Two-electron density-matrix bounds for acrylonitrile (H₂CCHCN), (12e, 11o)

The model geometry is planar Cs, with these bond lengths in Å: C1–C2 1.33; C2–C3 1.41; C3–N 1.15; C1–H1 1.08; C1–H2 1.08; C2–H3 1.09. Angles: C2–C3–N 180°, C3–C2–C1 123°, H3–C2–C1 122°, H1–C1–C2 122°, H2–C1–C2 122°. Dihedral: C3–C2–C1–H1 0°. H is the Coulomb Hamiltonian of 12 electrons in the 11 natural orbitals of a ¹A′ CASSCF/def2-SVP solution, with 8 inner orbitals (8 a′) kept full. This finite model is defined by its integrals in double precision, and its lower bounds say nothing about the continuum.

Orbitals (Cs labels; main atomic weights):
1 (a′): mainly s; N 2s 76%, N 2p 11%
2 (a′): σ(C1–C2); C2 2p 37%, C1 2p 36%
3 (a′): σ(C3–N); N 2p 62%, C3 2p 20%
4 (a″): π(C2–C3, C3–N); C3 2p 43%, N 2p 35%
5 (a′): in-plane π(C3–N); N 2p 53%, C3 2p 46%
6 (a″): π(C1–C2); C1 2p 41%, C2 2p 36%
7 (a″): π*(C1–C2, C3–N); C1 2p 42%, C2 2p 25%, N 2p 20%
8 (a′): in-plane π*(C3–N); C3 2p 51%, N 2p 46%
9 (a″): π*(C–C, C–N); C3 2p 39%, N 2p 26%, C2 2p 23%
10 (a′): σ*(C3–N); C3 2s 36%, N 2p 23%, N 2s 18%
11 (a′): σ*(C1–C2); C1/C2 2s 44%, C2 2p 25%, C1 2p 24%

The determinant Φ with occupations |22222200000⟩ lies at −169.6322 hartree. E is H's lowest singlet eigenvalue, in millihartree (mEh) from there, and −E will be called the correlation energy. How closely does each positivity condition bound E, and what does it forbid?

Energy bounds are rounded outwards (lower ones down, upper ones up). The gaps and percentages that follow come from the printed numbers, and are rounded down where marked ≥.

⟨H⟩ is linear in the one- and two-electron density matrices (the moments), so its minimum under conditions that every state obeys is a lower bound, here certified in interval arithmetic. The minimizing moments are called the optimum. With annihilators a, occupations n = a†a and their total N, ⟨B†B⟩ ≥ 0 for any linear combination B of monomials aa (D), a†a† (Q) or a†a (G). For aaa (T1) or a†aa (T2), the three-electron terms cancel in ⟨B†B + BB†⟩ ≥ 0. The moments are spin-invariant, and obey the sum rules ⟨X(N − 12)⟩ = ⟨XS_z⟩ = 0 for X = 1 or a†a. So the 12 electrons form 21 singlet and 45 triplet pairs, and the 10 holes 15 and 30. The 1,969 distinct moments fill blocks of these sizes.
operators | A′ | A″
D, Q, spin 0 | 38 | 28
D, Q, spin 1 | 27 | 28
G, spin 0 | 65 | 56
G, spin 1 | 65 | 56
T1, spin 1/2 | 224 | 216
T1, spin 3/2 | 77 | 88
T2, spin 1/2 | 679 | 652
T2, spin 3/2 | 301 | 304

H couples Φ by V = 97 mEh to a function with occupations |22222020000⟩ that lies Δ = 631 above it, so those two alone reach about Δ/2 − √(V² + Δ²/4) = −15. Full CI (30,632 ¹A′ functions) gives a state Ψ with the leading weights |22222200000⟩ 0.891, |22222020000⟩ 0.019, |22220202000⟩ 0.013, |22212110100⟩ 0.011, |22211201100⟩ 0.0064, |22211211000⟩ 0.0060 and occupations 1.994, 1.984, 1.982, 1.948, 1.943, 1.920, 0.086, 0.060, 0.049, 0.019, 0.016. Ψ proves E ≤ −181.165 and is numerically exact, so a lower bound's gap to that is its own slack. Among cheaper upper bounds, CISD (258 functions) gives −164.8, CISDT (1,762 functions) gives −165.6 and CISDTQ (6,824 functions) gives −180.45.

In the ladder, Pauli caps each spin orbital at one electron. An eigenvalue is the least value of a condition's mean square over B with coefficients of norm 1, and the last column has those below −10⁻⁵ of the next two conditions, at each optimum.
conditions | E ≥ | gap | gap over −E | seconds | eigenvalues
D | −16156 | 15974.835 | 8818% | 2.4 | Q −5.0, G −30
D+Pauli | −10380 | 10198.835 | 5630% | 2.4 | Q −1.0, G −10
DQ | −2699 | 2517.835 | 1390% | 2.0 | G −3.7, T1 −0.50
DG | −215.0 | 33.835 | 19% | 2.8 | Q −0.051, T1 −0.049
DQG | −198.16 | 16.995 | 9.4% | 3.3 | T1 −0.0073, T2 −0.013
DQG+T1 | −189.19 | 8.025 | 4.4% | 8.0 | T2 −0.0048
DQG+T2 | −182.132 | 0.967 | 0.53% | 90 | –
DQG+T1+T2 | −182.132 | 0.967 | 0.53% | 109 | –

D alone lets orbital 2 [σ(C1–C2)] hold 5.92 electrons, and Pauli closes 36% of the D gap.

The D+Pauli optimum violates Q, for example on orbital 2 [σ(C1–C2)]. For B = a†₂↑a†₂↓, B†B = (1−n₂↑)(1−n₂↓) = 1 − n₂↑ − n₂↓ + n₂↑n₂↓ has the mean 0.003 in Ψ, but −0.985 in that optimum. In all, Q closes 75% of the D+Pauli gap. Imposing this inequality alone gives E ≥ −9826, or 7.2% of the gain from Q.

The DQ optimum violates G, for example on orbitals 3 [σ(C3–N)], 6 [π(C1–C2)], 7 [π*(C1–C2, C3–N)] and 10 [σ*(C3–N)]. Take B₁ = a†₆↑a₃↓ and B₂ = a†₇↑a₁₀↓.
rounded mean of | Ψ | DQ
B₁†B₁ = n₃↓(1−n₆↑) = n₃↓ − n₃↓n₆↑ | 0.039 | 0.058
B₂†B₂ = (1−n₇↑)n₁₀↓ = n₁₀↓ − n₇↑n₁₀↓ | 0.008 | −0.093
B₁†B₂ = a†₃↓a₆↑a†₇↑a₁₀↓ = a†₃↓a†₇↑a₁₀↓a₆↑ | 0.002 | 0.504
The last column's −0.093 for B₂ is already impossible, and the cross term makes it worse. For B = B₁ − B₂, ⟨B†B⟩ = 0.058 − 0.093 − 2×0.504 = −1.043, against 0.043 in Ψ. In all, G closes 99.3% of the DQ gap. Imposing this 2×2 block alone gives E ≥ −2692, or 0.3% of the gain from G. All of G on these 4 orbitals gives E ≥ −2678, or 0.8% of that gain.

The DG optimum violates Q, for example on orbitals 1 [mainly s], 5 [in-plane π(C3–N)] and 8 [in-plane π*(C3–N)]. Take B₁ = a†₈↑a†₈↓, B₂ = a†₅↑a†₅↓ and B₃ = a†₁↑a†₁↓.
rounded mean of | Ψ | DG
B₁†B₁ = (1−n₈↑)(1−n₈↓) = 1 − n₈↑ − n₈↓ + n₈↑n₈↓ | 0.957 | 0.952
B₂†B₂ = (1−n₅↑)(1−n₅↓) = 1 − n₅↑ − n₅↓ + n₅↑n₅↓ | 0.016 | 0.018
B₃†B₃ = (1−n₁↑)(1−n₁↓) = 1 − n₁↑ − n₁↓ + n₁↑n₁↓ | 0.002 | 0.008
B₁†B₂ = a₈↓a₈↑a†₅↑a†₅↓ = a†₅↑a†₅↓a₈↓a₈↑ | −0.120 | −0.142
B₁†B₃ = a₈↓a₈↑a†₁↑a†₁↓ = a†₁↑a†₁↓a₈↓a₈↑ | −0.032 | −0.099
B₂†B₃ = a₅↓a₅↑a†₁↑a†₁↓ = a†₁↑a†₁↓a₅↓a₅↑ | 0.005 | −0.001
For B = B₁ + 3B₂ + 3B₃, the last column gives ⟨B†B⟩ = 0.952 + 9×0.018 + 9×0.008 − 6×0.142 − 6×0.099 − 18×0.001 = −0.278, against 0.297 in Ψ. In all, Q closes 50% of the DG gap. Imposing this 3×3 block alone gives E ≥ −213.3, or 10% of the gain from Q. All of Q on these 3 orbitals gives E ≥ −212.5, or 15% of that gain.

The DQG optimum violates T1, for example on orbitals 2 [σ(C1–C2)], 7 [π*(C1–C2, C3–N)] and 11 [σ*(C1–C2)]. Take B₁ = a₁₁↑a₇↑a₂↓ and B₂ = a₁₁↑a₇↓a₂↑ (braces are anticommutators).
rounded mean of | Ψ | DQG
{B₁†, B₁} = n₂↓n₇↑n₁₁↑ + (1−n₂↓)(1−n₇↑)(1−n₁₁↑) = 1 − n₂↓ − n₇↑ − n₁₁↑ + n₂↓n₇↑ + n₂↓n₁₁↑ + n₇↑n₁₁↑ | 0.0029 | 0.0009
{B₂†, B₂} = n₂↑n₇↓n₁₁↑ + (1−n₂↑)(1−n₇↓)(1−n₁₁↑) | 0.0016 | 0.0006
{B₁†, B₂} = [n₁₁↑ + (1−n₁₁↑)]a†₂↓a†₇↑a₇↓a₂↑ = a†₂↓a†₇↑a₇↓a₂↑ | 0.0010 | 0.0018
In the last column the cross term's size exceeds the Cauchy–Schwarz limit √(0.0009×0.0006) = 0.0007. For B = B₁ − B₂, ⟨B†B + BB†⟩ = 0.0009 + 0.0006 − 2×0.0018 = −0.0021, against 0.0025 in Ψ. In all, T1 closes 53% of the DQG gap. Imposing this 2×2 block alone gains next to nothing. All of T1 on these 3 orbitals gains next to nothing.

The DQG optimum violates T2, for example on orbitals 4 [π(C2–C3, C3–N)], 5 [in-plane π(C3–N)], 8 [in-plane π*(C3–N)] and 9 [π*(C–C, C–N)]. Take B₁ = a†₄↓a₅↓a₅↑ and B₂ = a†₉↑a₈↑a₅↑.
rounded mean of | Ψ | DQG
{B₁†, B₁} = (1−n₄↓)n₅↑n₅↓ + n₄↓(1−n₅↑)(1−n₅↓) = n₄↓ − n₄↓n₅↑ − n₄↓n₅↓ + n₅↑n₅↓ | 0.0329 | 0.0361
{B₂†, B₂} = n₅↑n₈↑(1−n₉↑) + (1−n₅↑)(1−n₈↑)n₉↑ | 0.0038 | −0.0002
{B₁†, B₂} = [n₅↑ + (1−n₅↑)]a†₅↓a†₉↑a₈↑a₄↓ = a†₅↓a†₉↑a₈↑a₄↓ | 0.0048 | 0.0054
The last column's −0.0002 for B₂ is already impossible, and the cross term makes it worse. For B = B₁ − 4B₂, ⟨B†B + BB†⟩ = 0.0361 − 16×0.0002 − 8×0.0054 = −0.0103, against 0.0553 in Ψ. In all, T2 closes 94% of the DQG gap. Imposing this 2×2 block alone gains next to nothing. All of T2 on these 4 orbitals gives E ≥ −198.11, or 0.3% of the gain from T2.

The DQG+T1 optimum violates T2, for example on orbitals 1 [mainly s], 5 [in-plane π(C3–N)], 8 [in-plane π*(C3–N)] and 10 [σ*(C3–N)]. Take B₁ = a†₁↓a₁₀↑a₅↑, B₂ = a†₁↓a₈↑a₁↑ and B₃ = a†₁↓a₅↑a₁↑.
rounded mean of | Ψ | DQG+T1
{B₁†, B₁} = (1−n₁↓)n₅↑n₁₀↑ + n₁↓(1−n₅↑)(1−n₁₀↑) = n₁↓ − n₁↓n₅↑ − n₁↓n₁₀↑ + n₅↑n₁₀↑ | 0.02698 | 0.02933
{B₂†, B₂} = n₁↑(1−n₁↓)n₈↑ + (1−n₁↑)n₁↓(1−n₈↑) | 0.00058 | 0.00013
{B₃†, B₃} = n₁↑(1−n₁↓)n₅↑ + (1−n₁↑)n₁↓(1−n₅↑) | 0.00052 | 0.00012
{B₁†, B₂} = [(1−n₁↓) + n₁↓]a†₅↑a†₁₀↑a₈↑a₁↑ = a†₅↑a†₁₀↑a₈↑a₁↑ | 0.00146 | 0.00176
{B₁†, B₃} = −[(1−n₁↓)n₅↑ − n₁↓(1−n₅↑)]a†₁₀↑a₁↑ = (n₁↓ − n₅↑)a†₁₀↑a₁↑ | −0.00013 | 0.00051
{B₂†, B₃} = [n₁↑(1−n₁↓) − (1−n₁↑)n₁↓]a†₈↑a₅↑ = (n₁↑ − n₁↓)a†₈↑a₅↑ | −0.00001 | −0.00009
For B = B₁ − 10B₂ − 7B₃, the last column gives ⟨B†B + BB†⟩ = 0.02933 + 100×0.00013 + 49×0.00012 − 20×0.00176 − 14×0.00051 − 140×0.00009 = −0.00673, against 0.08168 in Ψ. In all, T2 closes 88% of the DQG+T1 gap. Imposing this 3×3 block alone gains next to nothing. All of T2 on these 4 orbitals gives E ≥ −189.16, or 0.4% of the gain from T2.

The optima's moments, here and above, are uncertified. In this selection, n with no arrow counts both spins, and S is an orbital's spin.
rounded mean of | Ψ | DQG+T1+T2 | DQG+T1 | DQG | DQ
n₁ | 1.994 | 1.994 | 1.992 | 1.988 | 1.153
n₂ | 1.984 | 1.984 | 1.982 | 1.981 | 1.004
n₃ | 1.982 | 1.982 | 1.979 | 1.977 | 1.133
n₄ | 1.948 | 1.947 | 1.945 | 1.941 | 1.472
n₅ | 1.943 | 1.941 | 1.937 | 1.933 | 1.150
n₆ | 1.920 | 1.919 | 1.913 | 1.906 | 1.073
n₇ | 0.086 | 0.087 | 0.097 | 0.112 | 1.036
n₈ | 0.060 | 0.062 | 0.067 | 0.067 | 1.026
n₉ | 0.049 | 0.050 | 0.052 | 0.056 | 1.069
n₁₀ | 0.019 | 0.019 | 0.020 | 0.020 | 0.892
n₁₁ | 0.016 | 0.016 | 0.017 | 0.018 | 0.992
a†₇↑a†₇↓a₆↓a₆↑ | −0.138 | −0.138 | −0.148 | −0.165 | 0.072
a†₈↑a†₈↓a₅↓a₅↑ | −0.120 | −0.122 | −0.125 | −0.124 | −0.005
a†₉↑a†₉↓a₄↓a₄↑ | −0.060 | −0.061 | −0.070 | −0.092 | 0.074
S₅·S₈ | −0.015 | −0.015 | −0.017 | −0.016 | 0.009
S₇·S₉ | −0.013 | −0.013 | −0.011 | −0.008 | 0.105

So −182.132 ≤ E ≤ −181.165. CISD provably holds at least 164.8/198.16 ≥ 83.1% of the correlation energy by DQG, and 164.8/182.132 ≥ 90.4% by DQG+T1+T2.